Tangent bounds for a 2D quantum dot with 17 electrons (10 up, 7 down) at coupling 1/4

In the 2D continuum and in oscillator units, 17 electrons (10 up, 7 down) have H = Σ (pᵢ² + rᵢ²)/2 + Σ 1/(4rᵢⱼ), with 136 pairs. Bound the lowest energy E.

Final and intermediate bounds are rounded outwards (lower ones down, upper ones up), with their coefficients rounded in the safe direction. Gaps come from the printed bounds.

1. No repulsion. The shells hold 1, 2, 3, 4 up and 1, 2, 3, 1 down, with 31 quanta in all, so E ≥ 31 + 17 = 48.

2. One tangent. 1/r is convex in r², so 1/r ≥ 3/(2d) − r²/(2d³) for any d > 0, which leaves a solvable oscillator. The sum of rᵢⱼ² is the particle number times the sum of squared distances from the centre of mass, so only the relative modes soften, to a frequency Ω. Here Ω² = 1 − 4.25/d³ and the constant is 51/d. Filling shells, the relative modes give at least 47Ω. At and near the optimized d:
d = 2.3: Ω = √(1 − 4.25/2.3³) ≥ 0.8066 and E ≥ 1 + 47·0.8066 + 51/2.3 ≥ 61.084
d = 2.6: Ω = √(1 − 4.25/2.6³) ≥ 0.8707 and E ≥ 1 + 47·0.8707 + 51/2.6 ≥ 61.538
d = 3.2: Ω = √(1 − 4.25/3.2³) ≥ 0.9328 and E ≥ 1 + 47·0.9328 + 51/3.2 ≥ 60.779

3. A determinant. Fill the unit oscillator's orbitals, labelled by right and left circular quanta: (0,0) (1,0) (0,1) (2,0) (1,1) (0,2) (3,0) (2,1) (1,2) (0,3) for spin up; (0,0) (1,0) (0,1) (2,0) (1,1) (0,2) (3,0) for spin down. The pair distribution follows from the form factors ⟨a|e^(ik·r)|b⟩, quoted without e^(−x/2), where x = k²/2. Each mode contributes the Laguerre polynomial Lₙ(y) on the diagonal, and the squared modulus (m!/n!)y^(n−m)[Lₘ^(n−m)(y)]² between m < n quanta, with y = x/2.
The diagonal form factors sum to 17 − 31x/2 + 27x²/8 − 3x³/16, whose square is 289 − 527x + 355x² − 111x³ + 1101x⁴/64 − 81x⁵/64 + 9x⁶/256.
Exchange removes the sum of all squared moduli, 10 + 10x² − 5x³ + 25x⁴/12 − x⁵/3 + x⁶/36 (spin up) and 7 + 19x²/4 − x³ + 47x⁴/192 + x⁵/192 + x⁶/2304 (spin down).
Halving the rest, Σ⟨e^(ik·rᵢⱼ)⟩ = (136 − 527x/2 + 1361x²/8 − 105x³/2 + 119x⁴/16 − 15x⁵/32 + x⁶/288)e^(−x). By Fourier transformation, xʲe^(−x) adds to ⟨rˢ⟩ the Gaussian's value times (−s/2)(1 − s/2)…(j − 1 − s/2).
In Σ⟨1/rᵢⱼ⟩ the powers of x count as 1, 1/2, 3/4, 15/8, … times √(π/2), which gives (136 − 527/4 + 4083/32 − 1575/16 + 12495/256 − 14175/1024 + 1155/2048)·√(π/2) ≤ 86.399.
No particle can lose a quantum, so the centre of mass is in its ground state, and the relative motion has the oscillator energy 31 + 16 = 47, half of it kinetic.

4. The upper bound. Stretching only the relative coordinates by t gives ⟨H⟩ ≤ 1 + 47/(2t²) + 47t²/2 + 21.600/t. At t = 1.11, E ≤ 68.487.

Result: 61.538 ≤ E ≤ 68.487. The gap is 33.9% of the trial energy's rise above step 1, 20.487. The trial state's pairs have an rms distance of 1.11·√(17·47/136) ≈ 2.69 and a mean 1/r of 0.572, where step 2's tangent at d = 2.6 credits them with 0.371.

The single tangent and the same determinant at other couplings, with gaps relative to the upper bound's rise above 48:
Coupling 0.05: 50.7848 ≤ 1 + 47·√(1 − 0.85/2.46³) + 10.2/2.46 ≤ E ≤ 1 + (47/2)(1.02² + 1/1.02²) + 4.31995/1.02 ≤ 52.2722, a gap of 34.8%
Coupling 0.15: 56.234 ≤ 1 + 47·√(1 − 2.55/2.5³) + 30.6/2.5 ≤ E ≤ 1 + (47/2)(1.07² + 1/1.07²) + 12.95985/1.07 ≤ 60.543, a gap of 34.4%
Coupling 0.375: 67.979 ≤ 1 + 47·√(1 − 6.375/2.7³) + 76.5/2.7 ≤ E ≤ 1 + (47/2)(1.16² + 1/1.16²) + 32.399625/1.16 ≤ 78.017, a gap of 33.4%
Coupling 0.625: 80.30 ≤ 1 + 47·√(1 − 10.625/2.84³) + 127.5/2.84 ≤ E ≤ 1 + (47/2)(1.25² + 1/1.25²) + 53.999375/1.25 ≤ 95.96, a gap of 32.7%
Coupling 1.25: 108.55 ≤ 1 + 47·√(1 − 21.25/3.2³) + 255/3.2 ≤ E ≤ 1 + (47/2)(1.44² + 1/1.44²) + 107.99875/1.44 ≤ 136.07, a gap of 31.2%